Sharing out the kinetic energy in H₉⁸⁺ as a centred hexagonal bipyramid

Nucleus 1 (charge 1) is at (0,0,0); nuclei 2–7 (charge 1) are at height z = 0, 1.2 from the z axis, at azimuths 0°, 60°, …, 300°; nucleus 8 (charge 1) is at (0,0,0.96); nucleus 9 (charge 1) is at (0,0,−0.96). They are held fixed. An electron in ℝ³, at distances r₁, …, r₉ from them, has H = −½Δ − 1/r₁ − … − 1/r₉ in atomic units. How well do fragments of fewer than 9 nuclei bound its ground energy E from below?

Bounds are rounded outwards (lower ones down, upper ones up). Gaps, and the percentages of them closed, come from the printed bounds.

The point group D₆h makes the sites within {2–7} and {8,9} equivalent. The distances are
site | to 1 | to 2–7 | to 8,9
1 | – | 1.2 (×6) | 0.96 (×2)
2 | 1.2 | 1.2 (×2), 2.08 (×2), 2.4 | 1.54 (×2)
8 | 0.96 | 1.54 (×6) | 1.92

If H is an average of Hamiltonians with charges on fewer sites, E is at least the average of their ground energies, since H's ground state is a trial state for each of these fragments. If each fragment's weight is shared among its images under D₆h, it's enough to match the total charges 1 on {1}, 6 on {2–7} and 2 on {8,9}. Single atoms do best with charge 9 each and the weights 1/9, 2/3 and 2/9, which gives E ≥ −40.5. For more sites, a search with linear programs picks weights, and charges in steps of 0.5. Beyond pairs it skips some sets of sites, favouring the most spread out. Pairs are certified in spheroidal coordinates, larger fragments by Birman–Schwinger.

With nearest-neighbour pairs:
−½Δ − 2.5/r₁ − 5/r₈ (sites 0.96 apart) ≥ −15.15, weight 2/5
−½Δ − 5/r₂ − 5/r₃ (sites 1.2 apart) ≥ −16.97, weight 3/5
The charges add up: (2/5)(2.5) = 1 on {1}; (3/5)(10) = 6 on {2–7}; (2/5)(5) = 2 on {8,9}. So E ≥ −(2/5)(15.15) − (3/5)(16.97) ≥ −16.25.

With all pairs:
−½Δ − 4.5/r₁ − 4.5/r₂ (sites 1.2 apart) ≥ −14.25, weight 2/9
−½Δ − 4.5/r₂ − 4.5/r₅ (sites 2.4 apart) ≥ −12.01, weight 5/9
−½Δ − 4.5/r₈ − 4.5/r₉ (sites 1.92 apart) ≥ −12.51, weight 2/9
The charges add up: (2/9)(4.5) = 1 on {1}; (2/9)(4.5) + (5/9)(9) = 6 on {2–7}; (2/9)(9) = 2 on {8,9}. So E ≥ −(2/9)(14.25) − (5/9)(12.01) − (2/9)(12.51) ≥ −12.62.

With triples:
−½Δ − 2.5/r₁ − 3/r₂ − 3/r₅ (sites 1.2, 1.2, 2.4 apart) ≥ −8.58, weight 1/4
−½Δ − 3/r₁ − 3.5/r₂ − 3.5/r₅ ≥ −10.83, weight 1/8
−½Δ − 3/r₂ − 3/r₄ − 3/r₆ (sites 2.08, 2.08, 2.08 apart) ≥ −7.63, weight 7/24
−½Δ − 3/r₂ − 3/r₈ − 3/r₉ (sites 1.54, 1.54, 1.92 apart) ≥ −8.75, weight 1/3
The charges add up: (1/4)(2.5) + (1/8)(3) = 1 on {1}; (1/4)(6) + (1/8)(7) + (7/24)(9) + (1/3)(3) = 6 on {2–7}; (1/3)(6) = 2 on {8,9}. So E ≥ −(1/4)(8.58) − (1/8)(10.83) − (7/24)(7.63) − (1/3)(8.75) ≥ −8.65.

With quadruples:
−½Δ − 1.5/r₁ − 2/r₂ − 2/r₄ − 2/r₆ (sites 1.2, 1.2, 1.2, 2.08, 2.08, 2.08 apart) ≥ −6.18, weight 1/3
−½Δ − 1.5/r₁ − 2.5/r₂ − 2.5/r₄ − 2.5/r₆ ≥ −7.62, weight 1/15
−½Δ − 2/r₁ − 2.5/r₂ − 2.5/r₄ − 2.5/r₆ ≥ −8.45, weight 1/5
−½Δ − 2.5/r₂ − 2.5/r₅ − 2.5/r₈ − 2.5/r₉ (sites 2.4, 1.54, 1.54, 1.54, 1.54, 1.92 apart) ≥ −8.37, weight 2/5
The charges add up: (1/3)(1.5) + (1/15)(1.5) + (1/5)(2) = 1 on {1}; (1/3)(6) + (1/15)(7.5) + (1/5)(7.5) + (2/5)(5) = 6 on {2–7}; (2/5)(5) = 2 on {8,9}. So E ≥ −(1/3)(6.18) − (1/15)(7.62) − (1/5)(8.45) − (2/5)(8.37) ≥ −7.61.

All 9 nuclei together, with 19 Sturmian shells each, give −7.0669 ≤ E ≤ −7.0657 in 1.9 s. Gaps are measured from −7.0657.
fragments | site sets tried | lower | gap/(−E) | previous gap closed | added time
atoms | 3 | −40.5 | 473% | – | –
nearest-neighbour pairs | 3 | −16.25 | 130% | 73% | 0.3 s
all pairs | 7 | −12.62 | 79% | 40% | 0.2 s
triples | 9 | −8.65 | 22% | 71% | 5.6 s
quadruples | 9 | −7.61 | 7.7% | 66% | 14 s

By weight, the chosen pairs are 2.03 apart, against 1.57 over all 36 pairs. Searching again without one pair and its equivalents takes −12.62 to −13.03 for {8,9}, −12.87 for {1,2} and −12.79 for {2,5}. The pair bound lets each fragment choose its own state, with these uncertified moments:
state | ⟨−½Δ⟩ | ⟨1/r⟩ at 1 | ⟨1/r⟩ at 2–7 | ⟨1/r⟩ at 8,9
{1,2}, charges 4.5, 4.5 | 9.07 | 2.59 | 2.59 | –
{2,5}, charges 4.5, 4.5 | 10.1 | – | 2.45 | –
{8,9}, charges 4.5, 4.5 | 9.95 | – | – | 2.49
all 9 | 1.4 | 1.60 | 0.826 | 0.971
On average they pay 9.84 of kinetic energy for 22.5 of attraction, where the real state pays 1.4 for 8.5.

The nuclei repel by at least 24.54, so the −16.25 from nearest-neighbour pairs, unlike the atoms' bound, puts this geometry above −0.5, the energy of hydrogen and 8 distant bare nuclei.